Quantum bond vibrations in an acyclic C₁₃H₁₅ skeleton

In a Su–Schrieffer–Heeger model without Coulomb terms, 13 π electrons in all, each of spin ½, move on 13 carbon atoms, bonded along 1–2–3–4–5–6–7–8, 2–13, 3–12, 5–10–11, 6–9. The one-electron matrix h has −t on each of the 12 bonds, and each t is the coordinate of its own untruncated oscillator, with the potential (t − 1)²/κ and the quantum ω. In units of an unstrained bond's hopping, κ = 0.4 and ω = 0.1. Enclose the ground energy E, counted from the free oscillators' zero-point energy.

Bounds are rounded outwards (lower ones down, upper ones up), and both terms of a bond's energy are rounded so as to lower it. The tables' gaps come from the printed numbers.

At t = 1, det(x + h) = x(x − 1)(x + 1)(x¹⁰ − 11x⁸ + 40x⁶ − 54x⁴ + 22x² − 2). The occupied Hückel levels are −2.217, −1.905, −1.361, −1.000, −0.691, −0.356, 0, the last singly, which give −15.060. A Lewis structure that doubles 2–13, 3–12, 4–5, 6–9, 7–8, 10–11, at t = 1.4, gives E ≤ −6·2.4 = −14.4.

At any geometry the electrons' energy is at least −tr|X|, with X = h − μ, and tr|X| ≤ tr(A + XA⁻¹X)/2 for every matrix A > 0. That is quadratic in the t's, so H lies above a set of softened harmonic oscillators. For μ = 0 and a diagonal A, each atom adds −A/2. A bond gains −ct², with c the mean of 1/A on its two atoms, and its ground energy is −c/(1 − κc) + (ω/2)(√(1 − κc) − 1).
A = 1.8, as in McClelland's bound, gives E ≥ −13·0.9 − 12(0.7143 + 0.006) = −20.3436. Better, take A = 1.3 on the six atoms with one bond, 1.8 on the three atoms with two bonds and 2.2 on the four atoms with three bonds:
two bonds of type 1–2: c = 155/234, 1 − κc = 86/117, energy −0.9012 − 0.0072
four bonds of type 1–3: c = 175/286, 1 − κc = 108/143, energy −0.8102 − 0.0066
four bonds of type 2–3: c = 50/99, 1 − κc = 79/99, energy −0.633 − 0.0054
two bonds of type 3–3: c = 5/11, 1 − κc = 9/11, energy −0.5556 − 0.0048
So E ≥ −(6·1.3 + 3·1.8 + 4·2.2)/2 − 2·0.9084 − 4·0.8168 − 4·0.6384 − 2·0.5604 = −19.7584.

From above, relaxing the bonds to t = 1 + κp, with p the bond order, moves the levels to −2.70, −2.33, −1.76, −1.32, −0.99, −0.54, 0, at an elastic cost of 2.137. From the unrounded levels, that determinant gives E ≤ −17.167, and mixing in states with one phonon and one electron–hole pair gives E ≤ −17.190 (30 ms). The tables give upper minus lower bound relative to the upper bound's gain over Hückel, here 2.130. The choice A = |X|, with μ at the Fermi level, makes the inequality exact at one geometry, but here μ lies on the half-filled level, so |X| is singular. The first two rows are worked above, and the last bound is a separate certificate with a full matrix A.
A | E ≥ | gap
a number | −20.3436 | 148%
by number of bonds | −19.7584 | 121%
optimized (20 ms) | −17.418 | 11%

The optimized A leaves frequencies of 0.19, 0.73, 0.76, 0.77, 0.80, 0.81, 0.85, 0.86, 0.87, 0.89, 0.90, 0.91 times ω. Against the determinant it loses 0.251, 47% of that in the potential's minimum and 53% in zero-point energy, while the phonon admixture gains 0.023. Uncertified:
bonds | relaxed t | mean t in the lower bound
1–2, 2–13 | 1.27 | 1.27
2–3 | 1.12 | 1.12
3–4 | 1.17 | 1.17
3–12 | 1.34 | 1.33
4–5 | 1.31 | 1.31
5–6 | 1.14 | 1.15
5–10 | 1.16 | 1.16
6–7 | 1.15 | 1.15
6–9 | 1.34 | 1.34
7–8 | 1.37 | 1.37
10–11 | 1.37 | 1.36

one change | range of relaxed t | E ≥, optimized A | E ≤ | gap
ω = 0.03 | as above | −17.322 | −17.174 | 7.0%
ω = 0.3 | as above | −17.669 | −17.229 | 20%
ω = 0.5 | as above | −17.901 | −17.263 | 29%
ω = 1 | as above | −18.432 | −17.330 | 49%
κ = 0.1 | 1.03 to 1.09 | −15.668 | −15.587 | 15%
κ = 0.2 | 1.07 to 1.18 | −16.252 | −16.118 | 13%
κ = 0.3 | 1.10 to 1.28 | −16.834 | −16.652 | 11%
κ = 1.2 | 1.31 to 2.15 | −22.171 | −21.584 | 9.0%
κ = 1.5 | 1.36 to 2.44 | −23.989 | −23.268 | 8.8%